A sum of squares for two coupled anharmonic coordinates

(a) A particle in two dimensions has H = −∇² + V with V = 4x⁴ − xy/4 + y²/4 (ħ²/2m = 1). E₀ is its lowest energy. Enclose E₀ between a sum of squares and a Gaussian.
(b) As in (a), with V = 4x⁴ − xy + y²/4.
(c) As in (a), with V = 4x⁴ − 2xy + y²/4.

Bounds are rounded outwards (lower ones down, upper ones up). Gaps and percentages come from the rounded numbers as printed.

(a) For any real vector field W, H = ΣAᵢ†Aᵢ + U with Aᵢ = ∂ᵢ + Wᵢ and U = V + div W − |W|². So E₀ ≥ min U.

W = (2x/5, 2y/5) has div W = 4/5 and |W|² = 4x²/25 + 4y²/25, so
  U = 4x⁴ − 4x²/25 − xy/4 + 9y²/100 + 4/5
    = 4(x² − 29/200)² + (x − y/8)² + 119y²/1600 + 7159/10000
and E₀ ≥ 7159/10000 > 0.71.

W = (8x/5, 2y/5) has div W = 2 and |W|² = 64x²/25 + 4y²/25, so
  U = 4x⁴ − 64x²/25 − xy/4 + 9y²/100 + 2
    = 4(x² − 11/32)² + (19/100)(x − 25y/38)² + 59y²/7600 + 391/256
and E₀ ≥ 391/256 > 1.52.

Upper bound. Let ψ² be Gaussian with covariance C = [[α, κ], [κ, β]] and mean 0, so that its kinetic energy is tr C⁻¹/4. Here ⟨V⟩ = 12α² − κ/4 + β/4. With α = 1/4, β = 1 and κ = 0, E₀ ≤ (1 + 1/4) + (3/4 + 1/4) = 9/4 = 2.25.

So 1.52 ≤ E₀ ≤ 2.25, a gap of 33% of the zero-point energy (2.18). Numerically (uncertified) E₀ ≈ 2.181. On the same scale the lower bounds 0.71 and 1.52 miss it by 67% and 30%, and the upper by 3.2%.

(b) W = (x/3, y/3) has div W = 2/3 and |W|² = x²/9 + y²/9, so
  U = 4x⁴ − x²/9 − xy + 5y²/36 + 2/3
    = 4(x² − 19/72)² + 2(x − y/4)² + y²/72 + 503/1296
and E₀ ≥ 503/1296 > 0.38.

W = (3x/2, y/4) has div W = 7/4 and |W|² = 9x²/4 + y²/16, so
  U = 4x⁴ − 9x²/4 − xy + 3y²/16 + 7/4
    = 4(x² − 15/32)² + (3/2)(x − y/3)² + y²/48 + 223/256
and E₀ ≥ 223/256 > 0.87.

W = (3x/2 − y/4, 2y/5 − x/4) has div W = 19/10 and |W|² = 37x²/16 − 19xy/20 + 89y²/400, so
  U = 4x⁴ − 37x²/16 − xy/20 + 11y²/400 + 19/10
    = 4(x² − 47/160)² + (3/80)(x − 2y/3)² + 13y²/1200 + 9951/6400
and E₀ ≥ 9951/6400 > 1.55.

Upper bound. Here ⟨V⟩ = 12α² − κ + β/4. With α = 1/4, β = 1 and κ = 1/8, E₀ ≤ (16/15 + 4/15) + (3/4 − 1/8 + 1/4) = 53/24 < 2.21.

So 1.55 ≤ E₀ ≤ 2.21, a gap of 30% of the zero-point energy (2.20). Numerically (uncertified) E₀ ≈ 2.138. On the same scale the lower bounds 0.38, 0.87 and 1.55 miss it by 80%, 58% and 27%, and the upper by 3.3%.

(c) W = (x, 0) has div W = 1 and |W|² = x², so
  U = 4x⁴ − x² − 2xy + y²/4 + 1
    = 4(x² − 5/8)² + 4(x − y/4)² − 9/16
and E₀ ≥ −9/16 > −0.57.

W = (2x − 9y/20, y/5 − 9x/20) has div W = 11/5 and |W|² = 1681x²/400 − 99xy/50 + 97y²/400, so
  U = 4x⁴ − 1681x²/400 − xy/50 + 3y²/400 + 11/5
    = 4(x² − 211/400)² + (7/400)(x − 4y/7)² + y²/560 + 43479/40000
and E₀ ≥ 43479/40000 > 1.08.

Upper bound. Here ⟨V⟩ = 12α² − 2κ + β/4. With α = 1/4, β = 3/2 and κ = 1/4, E₀ ≤ (6/5 + 1/5) + (3/4 − 1/2 + 3/8) = 81/40 < 2.03.

So 1.08 ≤ E₀ ≤ 2.03, a gap of 32% of the zero-point energy (2.96). Numerically (uncertified) E₀ ≈ 1.955. On the same scale the lower bounds −0.57 and 1.08 miss it by 85% and 30%, and the upper by 2.5%.